A ring of 24 squares around 1/10 of a flux quantum

· A · · · · ·
· B C · · · ·
· D E F G H ·
· I ○ J K L ·
M N ○ O P Q R
S T U V W X ·

A flux f = 1/10 threads the hole ○, and the lettered unit squares are field-free, with Neumann walls. Bound the lowest eigenvalue λ₁ of the continuum magnetic Laplacian.

Bounds, including those on the difference between two levels, are rounded outwards (lower ones down, upper ones up). Gaps and that difference come from the printed bounds.

For an upper bound, let ψ have constant modulus, and let its phase change only across the strips from the hole to the outside: I and U of length 1; CE and MN of length 2; JKL of length 3; OPQR of length 4. They add like resistors, to Σ1/length = 43/12, so λ₁ ≤ (π/5)²/(24×43/12) ≤ 0.00460.

From below, split ψ into its means on the squares and a remainder, which costs at least π². That gives 1/λ₁ ≤ 1/a + 1/π², where a is the lowest level of the squares' graph Laplacian, with the phase π/5 on TU. Less 0.002, that matrix has these Gaussian pivots:

square | neighbours | diagonal | pivot
A | B | 0.998 | 0.998
B | A C D | 2.998 | 1.996
C | B E | 1.998 | 1.497
D | B E I | 2.998 | 2.329
E | C D F | 2.998 | 1.565
F | E G J | 2.998 | 2.359
G | F H K | 2.998 | 2.574
H | G L | 1.998 | 1.610
I | D N | 1.998 | 1.291
J | F K O | 2.998 | 2.460
K | G J L P | 3.998 | 2.911
L | H K Q | 2.998 | 1.793
M | N S | 1.998 | 1.998
N | I M T | 2.998 | 1.704
O | J P V | 2.998 | 2.464
P | K O Q W | 3.998 | 2.918
Q | L P R X | 3.998 | 2.827
R | Q | 0.998 | 0.644
S | M T | 1.998 | 1.349
T | N S U | 2.998 | 1.160
U | T V | 1.998 | 1.136
V | O U W | 2.998 | 1.492
W | P V X | 2.998 | 1.428
X | Q W | 1.998 | 0.00014

All 24 are positive, so a > 0.002 and λ₁ ≥ 0.00199. On Crouzeix–Raviart triangles of diameter h:

h | edges | Liu's bound | linear Ritz | gap/Ritz | time
1 | 160 | 0.00216 | 0.00273 | 21% | 20 ms
1/2 | 608 | 0.00231 | 0.00255 | 9.4% | 50 ms
1/4 | 2368 | 0.002381 | 0.002472 | 3.7% | 90 ms
1/8 | 9344 | 0.002407 | 0.002444 | 1.5% | 0.4 s

Given Liu's bound on a higher level, Lehmann–Goerisch with quartic elements encloses two.

f | graph bound | given | λ₁ | λ₂ | strips' bound
1/16 | 0.000785 | λ₃ ≥ 0.254 | 0.0009505 to 0.0009507 | 0.1700 to 0.1702 | π²/5504 ≤ 0.00180
1/10 | 0.00199 | λ₃ ≥ 0.258 | 0.002425 to 0.002426 | 0.1646 to 0.1647 | π²/2150 ≤ 0.00460
1/8 | 0.00311 | λ₃ ≥ 0.261 | 0.003778 to 0.003779 | 0.1601 to 0.1602 | π²/1376 ≤ 0.00718
1/4 | 0.0120 | λ₃ ≥ 0.279 | 0.01467 to 0.01468 | 0.1318 to 0.1319 | π²/344 ≤ 0.0287
3/8 | 0.0253 | λ₃ ≥ 0.293 | 0.03061 to 0.03062 | 0.1028 to 0.1029 | 9π²/1376 ≤ 0.0646
7/16 | 0.0316 | λ₃ ≥ 0.297 | 0.03817 to 0.03818 | 0.09185 to 0.09187 | 49π²/5504 ≤ 0.0879
1/2 | 0.0346 | λ₃ ≥ 0.298 | 0.04160 to 0.04161 | 0.08725 to 0.08726 | π²/86 ≤ 0.115

At f = 1/2 they avoid crossing by 0.0456 to 0.0457, and the lower quartic state has these probabilities, in percent and uncertified:

  · 3.3   ·   ·   ·   ·   ·
  · 3.0 3.4   ·   ·   ·   ·
  · 2.0 3.4 5.2 6.4 7.0   ·
  · 0.5   ○ 5.7 6.5 7.1   ·
0.1 0.1   ○ 5.3 6.3 7.1 7.6
0.2 0.5 2.0 4.4 6.0 6.9   ·